Raising a lower bound with batches of operators: 3 electrons in 7 orbitals of LiBe at 2.50 Å

LiBe, with its nuclei 2.50 Å apart along z. We keep 3 electrons in 7 localized ROHF/cc-pVDZ orbitals of the doublet, and freeze the other 4. Filled in the mean field: 1 = σ(Li–Be). Half filled: 2 = σ′(Li–Be). Empty: 3 = px(Li), 4 = py(Li), 5 = σ*(Li–Be), 6 = outer σ(Li–Be), 7 = outer σ′(Li–Be). Outer orbitals lie beyond the valence shells.

Let a_p and b_p remove an up and a down electron from orbital p, and E_pq = a_p†a_q + b_p†b_q. Then H = Σ h_pq E_pq + ½ Σ (pq|rs) (E_pq E_rs − δ_qr E_ps) is defined by these rounded integrals, with h_pq = h_qp and (pq|rs) = (qp|rs) = (rs|pq). Any others are set to zero. That can drop small repulsion integrals, apart from their mean field, which we add to h. With that and the rounding, this H is only a model of the active space. Energies are in millihartree.
h11 = −859, h22 = −675, h33 = −444, h44 = −444, h55 = −515, h66 = −351, h77 = −332, h12 = 31, h15 = 114, h16 = 47, h17 = 10, h25 = 23, h26 = −25, h27 = 93, h56 = −11, h57 = −10, h67 = −11
(11|11) = 329, (11|22) = 259, (11|33) = 190, (11|44) = 190, (11|55) = 291, (11|66) = 246, (11|77) = 261, (22|22) = 298, (22|33) = 156, (22|44) = 156, (22|55) = 234, (22|66) = 263, (22|77) = 255, (33|33) = 217, (33|44) = 193, (33|55) = 188, (33|66) = 152, (33|77) = 153, (44|44) = 217, (44|55) = 188, (44|66) = 152, (44|77) = 153, (55|55) = 275, (55|66) = 220, (55|77) = 234, (66|66) = 247, (66|77) = 231, (77|77) = 248
(12|12) = 43, (13|13) = 14, (14|14) = 14, (15|15) = 54, (16|16) = 19, (17|17) = 26, (23|23) = 13, (24|24) = 13, (25|25) = 25, (26|26) = 46, (27|27) = 37, (34|34) = 12, (35|35) = 23, (45|45) = 23, (56|56) = 10, (57|57) = 16, (67|67) = 20
(11|12) = 11, (11|15) = −70, (11|16) = −32, (11|17) = −14, (11|25) = −11, (11|26) = 12, (11|27) = −57, (11|56) = −22, (11|67) = 22, (22|12) = −42, (22|15) = −33, (22|16) = −30, (22|25) = −36, (22|26) = 55, (22|27) = −24, (22|56) = −27, (22|57) = −18, (22|67) = −11, (33|12) = 31, (33|16) = −17, (33|17) = −10, (33|25) = 26, (33|26) = −10, (33|27) = −21, (33|56) = −16, (33|57) = 12, (33|67) = 18, (44|12) = 31, (44|16) = −17, (44|17) = −10, (44|25) = 26, (44|26) = −10, (44|27) = −21, (44|56) = −16, (44|57) = 12, (44|67) = 18, (55|12) = 13, (55|15) = −60, (55|16) = −28, (55|17) = −12, (55|25) = −8, (55|26) = 12, (55|27) = −45, (55|56) = −20, (55|57) = 9, (55|67) = 16, (66|12) = −28, (66|15) = −31, (66|16) = −23, (66|25) = −27, (66|26) = 42, (66|27) = −28, (66|56) = −22, (66|57) = −11, (77|12) = −17, (77|15) = −44, (77|16) = −25, (77|17) = −8, (77|25) = −26, (77|26) = 23, (77|27) = −26, (77|56) = −16, (77|57) = −12
(12|17) = −22, (12|25) = 23, (12|26) = −31, (12|27) = −8, (12|57) = 17, (12|67) = 22, (13|23) = 13, (13|35) = 17, (14|24) = 13, (14|45) = 17, (15|25) = 17, (15|26) = −8, (15|27) = 24, (16|17) = 10, (16|26) = −10, (16|27) = 13, (16|56) = 9, (17|26) = 15, (17|57) = −8, (17|67) = −13, (23|35) = 16, (24|45) = 16, (25|26) = −21, (25|67) = 10, (26|56) = −12, (26|67) = −16, (27|56) = 8, (27|57) = −10, (27|67) = −8, (57|67) = 8

E₀ is the lowest energy of this finite-basis H for 3 electrons with total spin 1/2. ⟨H⟩ is linear in the moments γ_pq = ⟨E_pq⟩ and Γ(pq|rs) = ⟨E_pq E_rs⟩ − δ_qr γ_ps, the spin-free one- and two-electron reduced density matrices (RDMs). As H is real, we can take the state to be real, with γ_pq = γ_qp and Γ(pq|rs) = Γ(rs|pq) = Γ(qp|sr). Minimizing ⟨H⟩ over all values of the moments that meet a chosen set of necessary conditions is a semidefinite program, and gives a lower bound (the variational 2-RDM method, or bootstrap).

Our operators are the excitations E_pq, the triplet excitations M_pq = √6 b_p†a_q, the singlet pairs S_pq = b_q a_p + b_p a_q, the triplet pairs T_pq = √6 a_q a_p, the hole pairs S† and T†, and c_p = √2 a_p and c†. The square roots only clear fractions. Averaging a state over all directions of its spin leaves γ and Γ unchanged, so we always do so, for trial states too. Then γ and Γ determine the averages of our operators' products.

The N-representability conditions that we impose are:
- Sum rules, two for the number of electrons and one for the total spin: Σ γ_pp = 3, Σ_r Γ(pq|rr) = 2γ_pq and Σ Γ(pq|qp) = 0.
- Box bounds: 0 ≤ γ_pp ≤ 2, 0 ≤ Γ(pp|qq) ≤ 4, and any other γ is within ±1 and Γ within ±2.
- ⟨A†A⟩ ≥ 0 for each single operator A above.
- The square O†O has ⟨O†O⟩ ≥ 0 for every real combination O of the operators in a chosen basis, so that their moment matrix ⟨A†B⟩ is positive semidefinite. It has a block for each type of operator, and the constant 1 counts as type E. Complete blocks give the P (S, T), Q (S†, T†) and G (E, M) conditions.

This H is small enough to diagonalize, so we do that first. To make a trial state, we take the main kets of the exact lowest state, and optimize and round their amplitudes. This trial state, which we don't normalize, gives an upper bound. In its kets, pq creates the singlet pair a_p†b_q† + a_q†b_p†, pp creates a_p†b_p†, and a lone p creates a_p†.
ψ = 200|11 2⟩ − 18|55 2⟩ − 12|12 5⟩ − 7|15 7⟩ + 7|55 1⟩ + 6|12 6⟩ − 6|22 7⟩ + 6|33 1⟩ + 6|44 1⟩ − 6|77 2⟩ + 5|11 5⟩ − 5|15 2⟩ − 5|26 1⟩ − 5|33 2⟩ − 5|44 2⟩ − 5|66 2⟩ + 4|22 1⟩ + 4|67 1⟩ + 2|15 6⟩ − 2|27 1⟩ − 2|66 1⟩ − 2|67 2⟩ − |17 5⟩ − |56 2⟩ − |57 2⟩
Its energy is U ≈ −1605.049, and its correlation energy, counted from its first ket, is 16.0. The orbitals hold 1.96, 0.99, 0.00, 0.00, 0.03, 0.01 and 0.01 electrons. By the gap we mean U minus the lower bound, and by a gain or loss a rise or fall of the lower bound. We also solve with complete blocks beforehand, and use that bound and E₀ to judge our progress and decide when to stop.

We start from the 139 operators that come nearest to annihilating ψ, and add 3 by a quick search that, after each solve, takes the candidate with the highest estimated gain per operator. That gives this basis:
Complete blocks: S, T
Block E: all but the constant, E11, E21, E22, E31, E32, E41, E42, E51, E52, E61, E62, E71 and E72
Block M: all but M21, M22, M31, M32, M41, M42, M51, M52, M61, M62, M71 and M72
Block S†: S11†, S12†, S13†, S14†, S15†, S16†, S17†, S22†
Block T†: T12†, T13†, T14†, T15†, T16†, T17†
Block c: all but c1 and c2
Block c†: c1†
The bound is then −1618.47.

For a large molecule, one solve for each operator is too slow, so here we add batches of up to 8. A candidate is an operator or small group that would give its block a negative eigenvalue at the minimizer, and its square is that of the lowest eigenvector. In each round we shortlist up to 80 candidates, by cheap estimates that use ψ. Choices are made before rounding, and ties or very near ties are broken arbitrarily. Gains, losses and computed bounds follow from the rounded gaps, so a very small gain or loss shows as zero. Moments, matrix entries, weights and other diagnostics are each rounded from unrounded values, so they can disagree in the last digits, or show as zero when small. Numbers are computed in floating point unless they are called proved. Proved bounds are rounded outwards, and the windows between them come from the printed numbers, as do percentages. By the minimizer we mean the optimal moments, taken near their analytic centre if they aren't unique.

If a square averages to −v at the minimizer, forcing it up to zero should raise the bound by about kv²/2, where k is its stiffness. A new operator often gains more than that, since it allows other squares too. One extra solve gives the stiffness of every square: 1/k = gᵀ(∇²Φ)⁻¹g, where g is the gradient of that average with respect to the independent moments, and Φ = −μ Σ log det is the interior-point solver's barrier, summed over the blocks and scalar inequalities, at the central path's point with μ = gap/200.

Candidates can overlap, if they push the minimizer the same way. With C_ij = g_iᵀ(∇²Φ)⁻¹g_j, the overlap of two is C_ij/√(C_ii C_jj), and a batch's joint estimate is the maximum of w·v − wᵀCw/2 over weights w ≥ 0. We fill batches in several ways: by violation per operator, by estimate per operator, by whatever adds most to the joint estimate per operator, and by estimate within each of the two most promising blocks, if that gives a full batch that is new. To offset the factors √6, we divide the violations in blocks M, T and T† by 3 before comparing them. We then solve again for each batch and keep the best. The gains of single candidates and pairs are shown only for comparison, and the pairs are mostly those with the lowest and highest overlaps.

The dual solution is a certificate: it writes ⟨H⟩ as the bound plus nonnegative terms, such as weighted squares. A term's slack is its value in ψ, so the slacks add up to the gap and show where the bound, or ψ, falls short. In a tight certificate, an operator's square can therefore have a large weight only if the operator nearly annihilates ψ. A certificate's split into squares isn't unique, so squares that we quote in different places can come from different splits.

Round 1. The gap is 13.42.
Terms with most slack, taking at most one from each block: the square of S55 − 0.92 S27 + 0.45 S77 + 0.39 S67 + … with weight 48 has 2.9; the square of T57 − 0.53 T26 − 0.38 T56 − 0.29 T27 + … with weight 71 has 2.6; the square of M11 + 0.94 M27 − 0.67 M56 − 0.58 M12 + … with weight 12 has 1.4.
The off-diagonal moments that lower the minimizer's energy most, relative to ψ, are Γ(15|15) = −0.29 (−0.17 in ψ; coefficient 54 in ⟨H⟩, counting every term with this moment), Γ(15|27) = −0.18 (−0.06 in ψ; coefficient 48 in ⟨H⟩) and γ16 = −0.05 (−0.01 in ψ; coefficient 94 in ⟨H⟩).
The candidates in any of the batches:
add | lowest eigenvector of the enlarged matrix | eigenvalue −v | eigenvector's square in ψ | k | kv²/2 | gain
E11, E22 | 0.6 E12 − 0.5 E22 − 0.3 E17 + 0.3 E11 + … | −0.037 | 0.014 | 1600 | 1.1 | 1.73
E11, E22, E52, E62 | 0.8 E12 − 0.4 E17 − 0.3 E22 + 0.2 E11 + … | −0.071 | 0.018 | 1100 | 2.8 | 4.65
E21 | 0.5 E26 + 0.5 E17 − 0.4 E12 − 0.2 E21 + … | −0.026 | 0.017 | 3000 | 1.0 | 1.72
E51 | 0.7 E15 + 0.6 E27 − 0.2 E26 + 0.2 E51 + … | −0.040 | 0.020 | 2700 | 2.2 | 2.91
E52 | 0.8 E12 − 0.5 E17 + 0.2 E16 + 0.2 E52 + … | −0.028 | 0.022 | 690 | 0.27 | 0.78
E62 | 0.9 E12 − 0.3 E17 − 0.2 E62 + 0.1 E16 + … | −0.021 | 0.025 | 680 | 0.15 | 0.49
E71 | 0.7 E12 − 0.5 E17 − 0.2 E26 − 0.06 E71 + … | −0.0056 | 0.021 | 1800 | 0.03 | 0.12
E72 | 0.7 E15 − 0.5 E12 − 0.3 E56 + 0.1 E72 + … | −0.010 | 0.024 | 1500 | 0.08 | 0.25
M51 | 0.7 M15 + 0.4 M11 − 0.4 M12 − 0.1 M51 + … | −0.039 | 0.045 | 520 | 0.40 | 0.59
S25† | 0.9 S12† − 0.3 S22† − 0.2 S15† + 0.1 S25† + … | −0.015 | 0.024 | 1800 | 0.20 | 0.32
S26† | 0.9 S12† − 0.4 S22† − 0.2 S17† − 0.1 S26† + … | −0.019 | 0.020 | 2000 | 0.36 | 0.56
S27† | 0.8 S11† + 0.5 S22† − 0.3 S15† − 0.1 S27† + … | −0.017 | 0.046 | 750 | 0.11 | 0.24
S33† | 0.6 S11† + 0.6 S12† − 0.3 S17† + 0.03 S33† + … | −0.0028 | 0.043 | 2300 | 0.01 | 0.03
S55† | 0.8 S11† + 0.4 S22† + 0.2 S12† + 0.1 S55† + … | −0.053 | 0.032 | 860 | 1.2 | 0.90
S57† | 0.8 S12† − 0.6 S22† − 0.2 S17† + 0.04 S57† + … | −0.0027 | 0.017 | 7700 | 0.03 | 0.10
S66† | 0.7 S11† + 0.6 S22† − 0.3 S15† + 0.03 S66† + … | −0.0043 | 0.030 | 2100 | 0.02 | 0.10
S67† | 0.6 S12† + 0.6 S11† − 0.4 S17† + 0.05 S67† + … | −0.0050 | 0.045 | 2500 | 0.03 | 0.07
Some pairs of them:
one | other | overlap | gain from both
E72 | M51 | −0.30 | 1.04
E72 | S55† | −0.02 | 1.16
S27† | S66† | 0.64 | 0.35
S33† | S67† | 0.90 | 0.11
The batches:
filled by | candidates | sum of estimates | joint estimate | gain
most violated | S55†; E51; E52; E21; E62; S26†; E11, E22 | 6.28 | 4.3 | 9.37
highest estimates | E51; S55†; E21; E11, E22, E52, E62; M51 | 7.60 | 5.1 | 9.40
best joint estimate | E51; E21; S26†; E11, E22; M51; S25†; S55† | 6.46 | 4.7 | 7.54
block E only | E51; E21; E11, E22, E52, E62; E72; E71 | 6.11 | 4.6 | 10.48
block S† only | S55†; S26†; S25†; S27†; S67†; S57†; S66†; S33† | 1.96 | 1.8 | 3.77
We keep E11, E21, E22, E51, E52, E62, E71 and E72. To see why E22 and E11 go together, note that E22|11 2⟩ = 0.5 E11|11 2⟩. So this ket of ψ is annihilated by E22 − 0.5 E11. Its square averages to 0.020 in ψ, against 1.0 for E22 alone. The new certificate has E11 in the square of E12 − 0.86 E27 − 0.77 E22 + 0.4 E11 + …, with weight 39, and its cross terms with E11 supply 31 of the coefficient 62 of γ12 in ⟨H⟩.

Round 2. The gap is 2.944.
Slack in each block or other part of the certificate, leaving out any that rounds to zero: E 0.94, M 0.34, S 0.84, S† 0.28, T 0.54.
Terms with most slack: the square of S66 + 0.83 S55 + 0.65 S67 + 0.65 S77 + … with weight 30 has 0.6; the square of E12 − 0.67 E27 − 0.55 E26 − 0.51 E15 + … with weight 59 has 0.37; the square of T26 − 0.43 T25 − 0.23 T57 + 0.17 T27 + … with weight 59 has 0.32.
Off the diagonal, the energy is lowered most by Γ(15|15) = −0.206 (−0.175 in ψ; coefficient 54 in ⟨H⟩), Γ(11|15) = 0.015 (0.009 in ψ; coefficient −140 in ⟨H⟩), Γ(16|16) = −0.09 (−0.05 in ψ; coefficient 19 in ⟨H⟩) and γ27 = −0.0062 (−0.0027 in ψ; coefficient 186 in ⟨H⟩).
The candidates in any of the batches:
add | eigenvector | −v | in ψ | k | kv²/2 | gain
E31 | 0.9 E13 − 0.3 E53 − 0.1 E63 + 0.03 E31 + … | −0.0011 | 0.00087 | 12000 | 0.007 | 0.025
E41 | 0.9 E14 − 0.3 E54 − 0.1 E64 + 0.03 E41 + … | −0.0011 | 0.00087 | 12000 | 0.007 | 0.025
E61 | 0.8 E16 + 0.3 E22 + 0.2 E17 + 0.05 E61 + … | −0.0034 | 0.0027 | 6200 | 0.036 | 0.148
M21 | 0.5 M55 − 0.5 M26 + 0.3 M77 − 0.05 M21 + … | −0.0027 | 0.0084 | 5900 | 0.022 | 0.038
M22, M51 | 0.9 M15 − 0.2 M17 − 0.2 M16 − 0.2 M55 + … | −0.020 | 0.0046 | 1400 | 0.28 | 0.460
M52 | 0.7 M55 − 0.3 M26 − 0.2 M33 − 0.03 M52 + … | −0.0010 | 0.011 | 5400 | 0.003 | 0.012
M61 | 0.6 M55 − 0.5 M26 + 0.4 M27 − 0.016 M61 + … | −0.00030 | 0.010 | 6800 | <0.001 | 0.002
M62 | 0.5 M33 + 0.5 M44 − 0.4 M57 + 0.003 M62 + … | −0.000019 | 0.0023 | 3400 | <0.001 | 0.001
M71 | 0.5 M57 + 0.4 M55 − 0.4 M17 + 0.024 M71 + … | −0.0014 | 0.0052 | 7100 | 0.007 | 0.025
M72 | 0.8 M57 + 0.3 M75 + 0.2 M56 − 0.012 M72 + … | −0.00036 | 0.0053 | 12000 | 0.001 | 0.008
S26† | 0.7 S22† + 0.5 S11† − 0.4 S12† + 0.04 S26† + … | −0.0017 | 0.020 | 4300 | 0.006 | 0.019
S27† | 0.7 S22† + 0.6 S11† − 0.3 S12† − 0.04 S27† + … | −0.0018 | 0.023 | 3400 | 0.006 | 0.019
S33† | 0.7 S22† + 0.6 S11† − 0.3 S12† + 0.014 S33† + … | −0.00070 | 0.023 | 4000 | 0.001 | 0.008
S44† | 0.7 S22† + 0.6 S11† − 0.3 S12† + 0.014 S44† + … | −0.00070 | 0.023 | 4000 | 0.001 | 0.008
S55† | 0.8 S11† + 0.6 S22† − 0.1 S12† + 0.08 S55† + … | −0.018 | 0.017 | 1500 | 0.24 | 0.204
S66† | 0.7 S22† + 0.6 S11† − 0.3 S12† + 0.03 S66† + … | −0.0033 | 0.023 | 4600 | 0.025 | 0.039
S67† | 0.7 S22† + 0.6 S11† − 0.3 S12† + 0.016 S67† + … | −0.00047 | 0.024 | 4000 | <0.001 | 0.006
S77† | 0.7 S22† + 0.6 S11† − 0.3 S12† + 0.023 S77† + … | −0.0021 | 0.023 | 4600 | 0.010 | 0.025
Some pairs of them:
one | other | overlap | gain from both
M22, M51 | S67† | −0.15 | 0.467
S26† | S27† | 0.77 | 0.037
S33† | S67† | 0.98 | 0.014
S44† | S67† | 0.98 | 0.014
The batches:
filled by | candidates | sum of estimates | joint estimate | gain
most violated | S55†; E61; S66†; M22, M51; S77†; S27†; S26† | 0.603 | 0.38 | 0.836
highest estimates | S55†; M22, M51; E61; S66†; M21; S77†; M71 | 0.620 | 0.39 | 0.945
best joint estimate | S55†; M22, M51; E61; S66†; E31; E41; M71 | 0.602 | 0.40 | 0.906
block M only | M22, M51; M21; M71; M52; M72; M61; M62 | 0.313 | 0.28 | 1.086
block S† only | S55†; S66†; S77†; S26†; S27†; S33†; S44†; S67† | 0.289 | 0.24 | 0.544
We keep M21, M22, M51, M52, M61, M62, M71 and M72. Note that M17|77 2⟩ = −M71|11 2⟩. These kets have amplitudes −6 and 200 in ψ, so they cancel in M17 − 0.03 M71. Its square averages to 0.0084 in ψ, against 0.014 for M17 alone.

Round 3. The gap is 1.858.
Slack by part: E 0.66, M 0.31, S 0.40, S† 0.27, T 0.22.
Terms with most slack: the square of E12 − 0.8 E27 − 0.58 E15 − 0.54 E22 + … with weight 54 has 0.34; the square of S22† + 0.71 S11† − 0.42 S12† − 0.28 S15† + … with weight 7.4 has 0.27.
The candidates in any of the batches:
add | eigenvector | −v | in ψ | k | kv²/2 | gain
E31 | E13 − 0.3 E53 + 0.1 E35 + 0.03 E31 + … | −0.0010 | 0.00087 | 13000 | 0.007 | 0.013
E32 | 0.8 E13 − 0.4 E53 − 0.3 E23 + 0.022 E32 + … | −0.00036 | 0.00068 | 17000 | 0.001 | 0.004
E41 | E14 − 0.3 E54 + 0.1 E45 + 0.03 E41 + … | −0.0010 | 0.00087 | 13000 | 0.007 | 0.013
E42 | 0.8 E14 − 0.4 E54 − 0.3 E24 + 0.022 E42 + … | −0.00036 | 0.00068 | 17000 | 0.001 | 0.004
E61 | 0.6 E15 + 0.6 E16 + 0.4 E27 + 0.03 E61 + … | −0.0018 | 0.0011 | 50000 | 0.081 | 0.138
S26† | 0.7 S22† + 0.5 S11† − 0.4 S12† + 0.04 S26† + … | −0.0012 | 0.018 | 8900 | 0.006 | 0.015
S27† | 0.8 S22† + 0.6 S11† − 0.3 S12† − 0.04 S27† + … | −0.0012 | 0.021 | 7700 | 0.006 | 0.014
S33† | 0.8 S22† + 0.5 S11† − 0.3 S12† + 0.012 S33† + … | −0.00056 | 0.022 | 9500 | 0.001 | 0.007
S44† | 0.8 S22† + 0.5 S11† − 0.3 S12† + 0.012 S44† + … | −0.00056 | 0.022 | 9500 | 0.001 | 0.007
S55† | 0.7 S11† + 0.7 S22† − 0.1 S12† + 0.07 S55† + … | −0.013 | 0.017 | 3200 | 0.27 | 0.141
S56† | 0.8 S22† + 0.5 S11† − 0.3 S12† + 0.013 S56† + … | −0.00033 | 0.021 | 10000 | 0.001 | 0.004
S66† | 0.7 S22† + 0.6 S11† − 0.3 S12† + 0.022 S66† + … | −0.0018 | 0.021 | 10000 | 0.016 | 0.023
S77† | 0.7 S22† + 0.6 S11† − 0.3 S12† + 0.018 S77† + … | −0.0013 | 0.021 | 10000 | 0.008 | 0.017
Some pairs of them:
one | other | overlap | gain from both
E32 | S77† | −0.06 | 0.021
E41 | S56† | −0.11 | 0.017
S44† | S56† | 0.96 | 0.011
S56† | S77† | 0.96 | 0.021
The batches:
filled by | candidates | sum of estimates | joint estimate | gain
most violated | S55†; E61; S66†; S77†; S27†; S26†; E31; E41 | 0.401 | 0.36 | 0.399
highest estimates | S55†; E61; S66†; S77†; S26†; E31; E41; S27† | 0.401 | 0.36 | 0.399
best joint estimate | S55†; E61; E31; E41; E32; E42; S66†; S77† | 0.391 | 0.36 | 0.393
block S† only | S55†; S66†; S77†; S26†; S27†; S33†; S44†; S56† | 0.309 | 0.25 | 0.303
We keep E31, E41, E61, S26†, S27†, S55†, S66† and S77†. Note that E13|33 2⟩ = E31|11 2⟩. These kets have amplitudes −5 and 200 in ψ, so they cancel in E13 + 0.025 E31. Its square averages to 0.00088 in ψ, against 0.0021 for E13 alone. The new certificate has E31 in the square of E13 − 0.74 E53 + 0.26 E35 + 0.03 E31 + …, with weight 14.

With 24 operators added, the bound is −1606.508 and the gap is 1.459. We stop here, because little is left to gain in this way.

To judge what completing one block would gain, we can add up kv²/2 over the negative eigenvectors that it would have at the last minimizer:
block | lowest eigenvalue | Σ kv²/2 | gain
E | −0.00064 | 0.015 | 0.029
M | −0.00046 | <0.001 | 0.002
S† | −0.0049 | 0.056 | 0.063
T† | 0.054 | 0 | 0.000
Completing every block, which gives all of P, Q and G, would leave a gap of 1.375. Adding the T1 and T2 conditions as well, ⟨O†O + OO†⟩ ≥ 0 for every cubic O, would leave 0.230.

The sum-of-squares certificate for the conditions that we chose, rounded to rational numbers and verified in exact arithmetic, proves E₀ ≥ −1606.509. These are some of its main squares:
weight | operator | slack
86 | E15 + 0.78 E27 + 0.44 E16 + 0.25 E57 + … | 0.15
80 | S33 + 0.1 S25 + 0.09 S55 + 0.08 S12 + … | 0.03
79 | S44 + 0.1 S25 + 0.09 S55 + 0.08 S12 + … | 0.02
71 | E12 + 0.68 E57 + 0.5 E25 + 0.46 E76 + … | 0.26
53 | M16 − 0.55 M15 + 0.35 M17 − 0.17 M26 + … | 0.11
51 | E17 + 0.87 E26 − 0.35 E25 − 0.27 E27 + … | 0.04
Since E15 takes an electron from the nearly empty σ*(Li–Be), it nearly annihilates ψ, and its square averages to only 0.022 there.

With the trial state, we have proved −1606.509 ≤ E₀ ≤ −1605.048, a window of 1.461, or 9.1% of ψ's correlation energy. Our earlier diagonalization gave E₀ ≈ −1605.223, so the lower bound is off by 1.286 and the upper by 0.175.